Temple and Schur bounds for Fe₄ as a sulfide-bridged cubane

Sites 1, 2 are Fe³⁺ (s = 5/2); sites 3, 4 are Fe²⁺ (s = 2). H = Σ J Sᵢ·Sⱼ over 6 bonds (model values, cm⁻¹):
J = 300 on 1–2
J = 280 on 2–3
J = 250 on 1–3, 1–4, 2–4
J = 150 on 3–4
Bound E(S), the lowest energy of total spin S, and find the ground state's spin.

Bounds are rounded outwards (lower ones down, upper ones up), and the squared elements w and the terms of Schur's sum are rounded up. Errors and differences come from the printed numbers.

With S(…) summing spins, H is H₀ = 300 S₁·S₂ + 150 S₃·S₄ + 250 S(1,2)·S(3,4) plus V = 30 S₂·S₃. If S(1,2) and S(3,4) have spins a and b, H₀ has Kambe's levels ε = 25 a(a+1) − 50 b(b+1) + 125 S(S+1) − 3525. Also 30 S₂·S₃ ≥ −30×2×(5/2 + 1) = −210.

By Weyl, a sector's nth level is at least its nth ε − 210; ρ is this bound for n = 2. Its first Kambe state has ⟨H⟩ = η ≥ E, where each bond of V adds J × projection factors × the dot product of the groups it joins. V's squared elements w to other states follow from 6j symbols, and only nonzero ones are listed. Temple gives E ≥ η − Σw/(ρ − η) if η < ρ. The Schur complement gives E ≥ L if L < ρ and Σ w/(ε − 210 − L) ≤ η − L.

S = 0, 5 multiplets: (a, b) = (4, 4) at ε = −4025, (3, 3) at −3825, (2, 2) at −3675, (1, 1) at −3575, …
  η = −4025 + 30×(1/2)×(1/2)×(−20) = −4175, and ρ = −4035.
  To (3, 3) at −3825: w = 30²×20/7 < 2572
  Temple: E ≥ −4175 − 2572/140 ≥ −4193.4.
  Schur: L = −4191.5 works, as 2572/156.5 ≤ 16.44 ≤ 16.5.

S = 1, 13 multiplets: (a, b) = (3, 4) at ε = −3975, (4, 4) at −3775, (2, 3) at −3725, (3, 3) at −3575, …
  η = −3975 + 30×(1/2)×(1/2)×(−15) = −4087.5, and ρ = −3985.
  To (4, 4) at −3775: w = 30²×25/36 = 625
  To (2, 3) at −3725: w = 30²×729/196 < 3348
  To (3, 3) at −3575: w = 30²×27/112 < 217
  To (4, 3) at −3375: w = 30²×5/1764 < 2.552
  Temple: E ≥ −4087.5 − 4192.552/102.5 ≥ −4128.5.
  Schur: L = −4112.1 works, as 625/127.1 + 3348/177.1 + 217/327.1 + 2.552/527.1 ≤ 4.92 + 18.91 + 0.67 + 0.01 = 24.51 ≤ 24.6.

Diagonalization certifies −4185.0417 ≤ E(0) ≤ −4185.0416. Errors from that upper end, relative to η − E ≈ −4175 + 4185.0416 = 10.0416, with Schur and Ritz keeping the lowest Kambe states exactly:
  Weyl: ≥ −4235 (498%)
  Temple: ≥ −4193.4 (83%)
  1 state: ≥ −4191.5 (64%), ≤ −4175 (100%)
  2 states: ≥ −4185.31 (2.7%), ≤ −4184.54 (5.0%)
  3 states: ≥ −4185.0508 (0.092%), ≤ −4185.021 (0.21%)
  4 states: ≥ −4185.0422 (<0.01%), ≤ −4185.0408 (<0.01%)
Second-order perturbation theory, −4175 − 2572/200 ≈ −4187.9, is too low by 28% of η − E.

For other spins Weyl gives E(2) ≥ −3835 from (2, 4), E(3) ≥ −3185 from (1, 4), E(4) ≥ −2235 from (0, 4), and no less for the rest. So S = 0 is lowest, by between −4112.1 + 4185.0416 = 72.9416 and −4087.5 + 4185.0417 = 97.5417 cm⁻¹.